Temple's bound with a proved gap for a 16-site piece of the square lattice in the Hubbard model

The sites, with one orbital each, lie on a square grid:

 1   2   3   4   5
 6   7   8   9
        10  11  12  13
            14  15  16

The 21 nearest-neighbour bonds are 1–2–3–4–5, 6–7–8–9, 10–11–12–13, 14–15–16, 1–6, 2–7, 3–8, 4–9, 8–10, 9–11, 11–14, 12–15 and 13–16. The Hamiltonian is H = −t Σ hᵢⱼ + U Σ nᵢ↑nᵢ↓, where hᵢⱼ = Σσ (c†ᵢσ cⱼσ + h.c.) hops along a bond. Here t = 1 and U = 4, so energies are in units of t.

With three electrons and total spin 1/2, this finite lattice model has 1,360 multiplets, with energies E₀ ≤ E₁ ≤ …. We bound E₀ from both sides, using only products of the Hamiltonian with vectors.

Bounds are rounded outwards: lower ones (including Temple's ρ) down, and upper ones (the mean energies) up. Differences and percentages come from the printed numbers.

Temple's inequality says that a state with mean energy m and variance σ² gives E₀ ≥ m − σ²/(ρ − m), provided that m < ρ ≤ E₁. It follows from ⟨(H − E₀)(H − ρ)⟩ ≥ 0. A Ritz value for E₁ is an upper bound, so it can't serve as ρ. But the repulsion is positive, so no level Eⱼ falls as U grows, and at U = 0 all are known. The one-electron levels are ±2.9081, ±2.4426, ±1.8481, ±1.3594, ±0.8989, ±0.5913, ±0.3945 and 0 (twice). Listing their occupations from the lowest up, the free doublets begin:

level | occupations | energy
E₀ | 21 | −8.2588
E₁ | 12 | −7.7933
E₂ | 201 | −7.6643
E₃–E₄ | 111 | −7.1988
E₅ | 2001 | −7.1756

The free E₁ gives ρ = −7.794, but at U = 4 the best trial state has m = −7.9025006, which leaves little room. So start from E₂ ≥ −7.665 and raise U in steps, with the start and the steps planned from the numerical low spectrum up to the final U. Eⱼ ≥ x means that at most j levels lie below x, so finding i of them in a window under x leaves at most j − i below the window, there and at all larger U. Residuals verify each value to 10⁻⁴ (<0.01 s in all, without the planning).

U | known | eigenvalues found below that | conclusion
0.95 | E₂ ≥ −7.665 | −7.6720 | E₁ ≥ −7.673

So ρ = −7.673 is valid at U = 4. The trial states are Lanczos vectors grown from the free ground doublet, which has Σ⟨nᵢ↑nᵢ↓⟩ = 0.0011 + 0.0098 + 0.0172 + 0.0059 + 0.0001 + 0.0012 + 0.0124 + 0.0383 + 0.0164 + 2×0.0052 + 0.0268 + 0.0097 + 0.0010 + 0.0037 + 0.0008 = 0.1548, and so m ≈ −8.2588 + 4×0.1548. The tridiagonal matrix begins with −7.64, 1.74, −1.05, −1.76, −0.54 on its diagonal and 1.45, 2.83, 3.00, 3.01 beside it. Lehmann's bound is Temple's for the vector of the same Krylov space that makes it highest. Widths are shares of the 0.264 that m gains in all.

Lanczos steps | m ≥ E₀ | σ² | ρ − m | Temple | width | Lehmann | width
0 | −7.639 | 2.09 | −0.034 | no bound | – | no bound | –
1 | −7.857 | 0.178 | 0.184 | −8.83 | 369% | −8.76 | 342%
2 | −7.886 | 0.0434 | 0.213 | −8.09 | 77% | −8.05 | 62%
3 | −7.896 | 0.0180 | 0.223 | −7.977 | 31% | −7.949 | 20%
4 | −7.89956 | 0.00871 | 0.22656 | −7.939 | 15% | −7.921 | 8.1%
6 | −7.90167 | 0.00185 | 0.22867 | −7.9098 | 3.1% | −7.9059 | 1.6%
8 | −7.90219 | 0.000637 | 0.22919 | −7.9050 | 1.1% | −7.9034 | 0.46%
10 | −7.90237 | 0.000247 | 0.22937 | −7.9035 | 0.43% | −7.90274 | 0.14%
12 | −7.90246 | 0.000126 | 0.22946 | −7.90301 | 0.21% | −7.90261 | 0.057%
15 | −7.9025006 | 0.0000102 | 0.2295006 | −7.902546 | 0.017% | −7.902523 | 0.0085%

Taking E₀ ≈ −7.9025006, after two steps the upper bound is off by 0.017 and Temple's by 0.19. The inequality allows the admixed states to sit at ρ, 0.230 above E₀, while their typical excitation energy σ²/(m − E₀) is 0.0434/0.017 ≈ 2.6. The numerical E₁ ≈ −7.488 in place of ρ would narrow Temple's last bracket by a factor of 1.81. Temple's last bound is −7.902546, and Lehmann's best gives −7.902523 ≤ E₀ ≤ −7.9025006. This doublet is nondegenerate, with the next at least 0.2295006 higher.